Bound states of a waveguide dead end with one lead

· · · · · · A · ·
· · B C D · E · ·
· · · F · · G · ·
↑ · · H I · J K L
M N O P Q R S · ·
· · T · U · · · ·
· · · · V · · · ·

A to V are unit squares. The arrow continues its row or column to infinity. With hard walls, bound the eigenvalues λₙ of −∇² below the continuum.

Bounds are rounded outwards (lower ones down, upper ones up). Gaps and binding energies come from the printed numbers.

The lead is 1 wide, so the continuum's edge is π² = 9.869604. Hersch's method gives each shared border its own number p, and adds p∫ψ² over that border to the energy on one side and −p∫ψ² on the other, which changes nothing in total. Each piece then separates into intervals with these Robin coefficients at their ends (∞ at walls), and λ₁ is at least the lowest piece's level. The table gives each interval's two coefficients and its ground state, with rounded constants and coordinates measured within the piece, and adds up the exact levels, each rounded down.

piece | x ends: ground state | y ends: ground state | level ≥
A | (∞, ∞): sin(πx) | (−2.5, ∞): sinh(2.46(1−y)) | 9.86 − 6.08 = 3.78
B | (∞, −2.5): sinh(2.46x) | (∞, ∞): sin(πy) | −6.08 + 9.86 = 3.78
C | (2.5, 2.5): cos(1.86x − 0.93) | (−0.9, ∞): sin(0.542(1−y)) | 3.46 + 0.29 = 3.75
D | (−2.5, ∞): sinh(2.46(1−x)) | (∞, ∞): sin(πy) | −6.08 + 9.86 = 3.78
E | (∞, ∞): sin(πx) | (−2.5, 2.5): exp(−2.5y) | 9.86 − 6.25 = 3.61
F | (∞, ∞): sin(πx) | (−2.4, 0.9): cosh(2.42(1−y) + 0.39) | 9.86 − 5.85 = 4.01
G | (∞, ∞): sin(πx) | (−2.5, 2.5): exp(−2.5y) | 9.86 − 6.25 = 3.61
H | (∞, 0.3): sin(1.74x) | (−0.4, 2.4): sin(0.783(1−y) + 0.32) | 3.03 + 0.61 = 3.64
I | (−0.3, ∞): sin(1.35(1−x)) | (−0.3, ∞): sin(1.35(1−y)) | 1.82 + 1.82 = 3.64
J | (∞, 2.5): sin(2.38x) | (−1.5, 2.5): sinh(1.46(1−y) + 0.67) | 5.66 − 2.13 = 3.53
K | (−2.5, 2.5): exp(−2.5x) | (∞, ∞): sin(πy) | −6.25 + 9.86 = 3.61
L | (−2.5, ∞): sinh(2.46(1−x)) | (∞, ∞): sin(πy) | −6.08 + 9.86 = 3.78
M | (∞, −1.6): sinh(1.43x) | (∞, 2.5): sin(2.38y) | −2.04 + 5.66 = 3.62
N | (1.6, −2.5): cosh(2.51x + 0.76) | (∞, ∞): sin(πy) | −6.29 + 9.86 = 3.57
O | (2.5, −1.5): sinh(1.46x + 0.67) | (2.5, ∞): sin(2.38(1−y)) | −2.13 + 5.66 = 3.53
P | (1.5, −0.4): sin(0.603x + 0.38) | (∞, 0.4): sin(1.79y) | 0.36 + 3.20 = 3.56
Q | (0.4, 2.5): sin(1.36(1−x) + 0.50) | (2.5, 0.3): sin(1.31y + 0.48) | 1.84 + 1.72 = 3.56
R | (−2.5, 1.3): cosh(2.51(1−x) + 0.57) | (∞, ∞): sin(πy) | −6.31 + 9.86 = 3.55
S | (−1.3, ∞): sinh(0.978(1−x)) | (∞, 1.5): sin(2.17y) | −0.96 + 4.72 = 3.76
T | (∞, ∞): sin(πx) | (∞, −2.5): sinh(2.46y) | 9.86 − 6.08 = 3.78
U | (∞, ∞): sin(πx) | (2.5, −2.5): exp(2.5y) | 9.86 − 6.25 = 3.61
V | (∞, ∞): sin(πx) | (∞, −2.5): sinh(2.46y) | 9.86 − 6.08 = 3.78

The lead at M, with p = −2.5, has π² − 2.5² ≥ 3.61. So λ₁ ≥ 3.53.

Cutting off a lead 1.5 widths down with a Robin wall of coefficient κ leaves a tail that costs at least its threshold minus κ². So λₙ is at least the smaller of that and the cut region's n-th level, which finite elements bound by Lehmann–Goerisch. The same functions, with tails that decay at the rate κ, give upper bounds. Binding is the edge minus the upper bound.

n | κ | lower | upper | binding/edge | gap/binding
1 | 2.419 | 4.01349 | 4.01353 | 59.3% | 0.00068%
2 | 1.513 | 7.57686 | 7.57705 | 23.2% | 0.0083%
3 | 1.45 | 7.76458 | 7.76481 | 21.3% | 0.011%
4 | 1.378 | 7.96992 | 7.97016 | 19.2% | 0.013%
5 | 1.211 | 8.40047 | 8.40083 | 14.9% | 0.025%
6 | 0.7349 | 9.32889 | 9.32924 | 5.48% | 0.065%

Neumann cuts at the arrows' tails leave level 7 at or above 10.34, so exactly six levels lie below the edge. The maps give the trial probabilities in percent (uncertified), with the sign of ψ, or ± where both signs matter.

n = 1, with under 1% in the lead:
 ·  ·  ·  ·  ·  · <1  ·  ·
 ·  · <1 <1 <1  · <1  ·  ·
 ·  ·  ·  1  ·  · <1  ·  ·
 ·  ·  · 21 19  · <1 <1 <1
<1 <1  1 24 32  1 <1  ·  ·
 ·  · <1  ·  1  ·  ·  ·  ·
 ·  ·  ·  · <1  ·  ·  ·  ·

n = 2, with under 1% in the lead:
  ·   ·   ·   ·   ·   ·  <1   ·   ·
  ·   ·  <1  −1  <1   ·  <1   ·   ·
  ·   ·   ·  −1   ·   ·  +5   ·   ·
  ·   ·   ·  −4  ±1   · +33  +8  <1
 <1  −1  −8  −4 +10  +7 +14   ·   ·
  ·   ·  −1   ·  +2   ·   ·   ·   ·
  ·   ·   ·   ·  <1   ·   ·   ·   ·

n = 3, with under 1% in the lead:
  ·   ·   ·   ·   ·   ·  <1   ·   ·
  ·   ·  <1  +2  <1   ·  <1   ·   ·
  ·   ·   ·  +1   ·   ·  +3   ·   ·
  ·   ·   ·  +3  −1   · +20  +5  <1
 +1  +5 +26  +8 −11  ±2  +5   ·   ·
  ·   ·  +5   ·  −2   ·   ·   ·   ·
  ·   ·   ·   ·  <1   ·   ·   ·   ·

n = 4, with under 1% in the lead:
  ·   ·   ·   ·   ·   ·  <1   ·   ·
  ·   ·  +6 +42  +6   ·  <1   ·   ·
  ·   ·   · +16   ·   ·  <1   ·   ·
  ·   ·   ·  +6  +1   ·  <1  <1  <1
 −1  −3 −12  −2  −2  <1  <1   ·   ·
  ·   ·  −2   ·  −1   ·   ·   ·   ·
  ·   ·   ·   ·  <1   ·   ·   ·   ·

n = 5, with under 1% in the lead:
  ·   ·   ·   ·   ·   ·  <1   ·   ·
  ·   ·  +3 +19  +3   ·  <1   ·   ·
  ·   ·   ·  ±3   ·   ·  <1   ·   ·
  ·   ·   · −16  −5   ·  −1  −1  <1
 +1  +4 +11  ±2 +17  +5  <1   ·   ·
  ·   ·  +3   ·  +6   ·   ·   ·   ·
  ·   ·   ·   ·  <1   ·   ·   ·   ·

n = 6, with 33% in the lead:
  ·   ·   ·   ·   ·   ·  <1   ·   ·
  ·   ·  <1  <1  <1   ·  <1   ·   ·
  ·   ·   ·  <1   ·   ·  <1   ·   ·
  ·   ·   ·  +1  +1   ·  <1  <1  <1
+44 +14  −3  −3  <1  <1  <1   ·   ·
  ·   ·  −1   ·  <1   ·   ·   ·   ·
  ·   ·   ·   ·  <1   ·   ·   ·   ·